Lehmann's bounds on three ¹A₁′ levels of He₄⁶⁺ (centred triangle, R = 2 bohr)

Two electrons move in the continuum around fixed nuclei: He(2), He(3) and He(4) form an equilateral triangle, at a distance R from He(1) at its centre, where R = 2. In atomic units Ĥ = h₁ + h₂ + 1/r₁₂, with h = −∇²/2 − 2/r_He(1) − 2/r_He(2) − 2/r_He(3) − 2/r_He(4). Energies omit the nuclear repulsion, 3·4/2 + 3·4/3.464 ≈ 9.464. The point group is D3h, with He(1) at (0, 0, 0), He(2) at (2.00, 0, 0), He(3) at (−1.00, 1.73, 0) and He(4) at (−1.00, −1.73, 0). In the sector ¹A₁′ (totally symmetric), the levels are E₀ ≤ E₁ ≤ …, with each multiplet counted once. Enclose the lowest few together.

Energy bounds are rounded outwards (lower ones and ρ down, upper ones up), and certified gaps are rounded up. Heights above E₀ and their percentages come from the printed bounds.

The states of h below −1.82 are counted by the eigenvalues above 1 of its Birman–Schwinger kernel. Expanding that in 1540 Sturmians, with a bound on the rest, shows that eigenvalue number 19 is at most 0.971, so there are only 18: 5×a₁′ + 4×e′ + 2×a₂″ + e″ + a₂′. Gaussian orbitals |i⟩ approximate those, and e′ + a₁′ more allow for correlation. Bounds on their residuals prove h ≥ Σ eᵢ|i⟩⟨i| − 1.82(1 − P), where P projects on all 21. These are the main ones used below, with their radius about the centre of charge, their mean inverse distance from each kind of centre (which shows where they sit) and their e:

orbital | √⟨r²⟩ | ⟨1/r_He(1)⟩ | ⟨1/r_He(2)⟩ | e
1a₁′ | 0.971 | 1.88 | 0.53 | −5.043
1e′ | 2.01 | 0.55 | 0.86 | −4.200
2a₁′ | 2.01 | 0.80 | 0.85 | −4.017
2e′ | 1.9 | 0.69 | 0.52 | −2.834
3a₁′ | 2.2 | 0.71 | 0.46 | −2.465
4a₁′ | 2.6 | 0.49 | 0.40 | −1.973

Without repulsion a configuration has its bare energy, the sum of its e. A state with an electron outside P is only known to lie above −5.043 − 1.82 = −6.863, a ceiling on every bound from these orbitals. Bazley's projection restores part of the repulsion: by Cauchy–Schwarz, 1/r₁₂ is at least the operator that is (Q r₁₂ Q)⁻¹ on a set Q of configurations and 0 elsewhere, so that replacement lowers every level.

Alone in Q, a configuration is lifted by 1/⟨r₁₂⟩, which is less than its true ⟨1/r₁₂⟩, while the others stay at their bare energies. The lowest few are:

sector | configuration | bare | ⟨r₁₂⟩ | bare + 1/⟨r₁₂⟩ | ⟨1/r₁₂⟩
¹A₁′ | (1a₁′)² | −5.043 − 5.043 = −10.086 | 1.216 | −9.26 | 1.15
¹A₁′ | 1a₁′ 2a₁′ | −5.043 − 4.017 = −9.060 | 2.016 | −8.56 | 0.743
¹A₁′ | (1e′)² | −4.200 − 4.200 = −8.400 | 1.865 | −7.86 | 0.931
¹A₁′ | (2a₁′)² | −4.017 − 4.017 = −8.034 | 2.553 | −7.64 | 0.632
¹A₁′ | 1a₁′ 3a₁′ | −5.043 − 2.465 = −7.508 | 2.232 | −7.06 | 0.614
¹A₁′ | 1e′ 2e′ | −4.200 − 2.834 = −7.034 | 2.618 | −6.65 | 0.557
¹A₁′ | 1a₁′ 4a₁′ | −5.043 − 1.973 = −7.016 | 2.584 | −6.63 | 0.478

That projection supplies a ρ ≤ Eₙ. Take the lowest n Ritz functions ψ of K correlated Gaussians, with upper bounds λ and residuals r = (Ĥ − λ)ψ. If their matrix of (Ĥ − x)(Ĥ − ρ) has k negative eigenvalues, then at least k levels lie between x and ρ, so Eₙ₋ₖ > x. That is Lehmann's bound. Even with half its kinetic energy, h is certified to stay above −8.4. So with T the electrons' kinetic energy and any s > 0, Ĥ + c ≥ (T + s)/2 for c = 16.8 + s/2. Dividing the product by Ĥ + c gives a weighted bound, in which (ρ + c)μ takes the place of ‖r‖² when x is near λ, for a certified μ ≥ 2⟨r|(T + s)⁻¹|r⟩. For comparison, "one by one" estimates the gap from applying that to single functions from the top down, each taking as its ρ the better of the result for the level above and Bazley's bound on it.

¹A₁′ has 6·7/2 (a₁′⊗a₁′) + 5·6/2 (e′⊗e′) + 2·3/2 (a₂″⊗a₂″) + 1·2/2 (e″⊗e″) + 1·2/2 (a₂′⊗a₂′) = 41 configurations. With Q made from the lowest orbitals:

orbitals | size of Q | E₀ ≥ | E₁ ≥ | E₂ ≥ | E₃ ≥
1 | 1 | −9.264 | −9.060 | −8.400 | −8.034
3 | 2 | −9.257 | −9.060 | −8.034 | −7.852
4 | 4 | −9.236 | −8.449 | −7.849 | −7.508
5 | 5 | −9.233 | −8.449 | −7.849 | −7.508
8 | 10 | −9.216 | −8.435 | −7.845 | −7.337
13 | 15 | −9.211 | −8.431 | −7.838 | −7.328
18 | 30 | −9.208 | −8.410 | −7.831 | −7.308
20 | 35 | −9.202 | −8.405 | −7.831 | −7.298
21 | 41 | −9.193 | −8.383 | −7.827 | −7.295

Take n = 3, ρ = −7.295, s = 5 and c = 19.3. In brackets is each Ritz value's gap to its weighted lower bound, with both rounded outwards:

K | λ₀ | λ₁ | λ₂ | seconds
6 | −8.991 (5.876) | −8.152 (2.257) | −7.536 (2.438) | 0.7
12 | −9.108 (0.491) | −8.271 (1.149) | −7.737 (1.250) | 1.6
24 | −9.131 (0.103) | −8.300 (0.217) | −7.783 (0.518) | 3.3
48 | −9.138 (0.016) | −8.307 (0.033) | −7.793 (0.091) | 9.4
96 | −9.1390 (0.0019) | −8.3090 (0.0035) | −7.7953 (0.0096) | 27
192 | −9.13917 (0.00017) | −8.30917 (0.00038) | −7.7955 (0.0011) | 110

At K = 192, the certified gaps compare with the estimates from the matrix's diagonal alone:

level | ‖r‖²/(ρ − λ) | unweighted gap | μ(ρ + c)/(ρ − λ) | weighted gap | one by one
E₀ | 0.239/1.84417 ≈ 0.13 | 0.14 | 2.46×10⁻⁵·12.005/1.84417 ≈ 0.00016 | 0.00017 | 0.00033
E₁ | 0.305/1.01417 ≈ 0.30 | 0.31 | 3.12×10⁻⁵·12.005/1.01417 ≈ 0.00037 | 0.00038 | 0.00070
E₂ | 0.368/0.5005 ≈ 0.74 | 0.74 | 4.36×10⁻⁵·12.005/0.5005 ≈ 0.0010 | 0.0011 | 0.0010

level | leading configurations (uncertified) | best enclosure | height above E₀
E₀ | (1a₁′)² 83%, 1a₁′ 2a₁′ 15% | [−9.13934, −9.13917] | —
E₁ | 1a₁′ 2a₁′ 73%, (1a₁′)² 13% | [−8.30955, −8.30917] | [0.82962, 0.83017] (±0.033%)
E₂ | (1e′)² 46%, (2a₁′)² 44% | [−7.7966, −7.7955] | [1.34257, 1.34384] (±0.047%)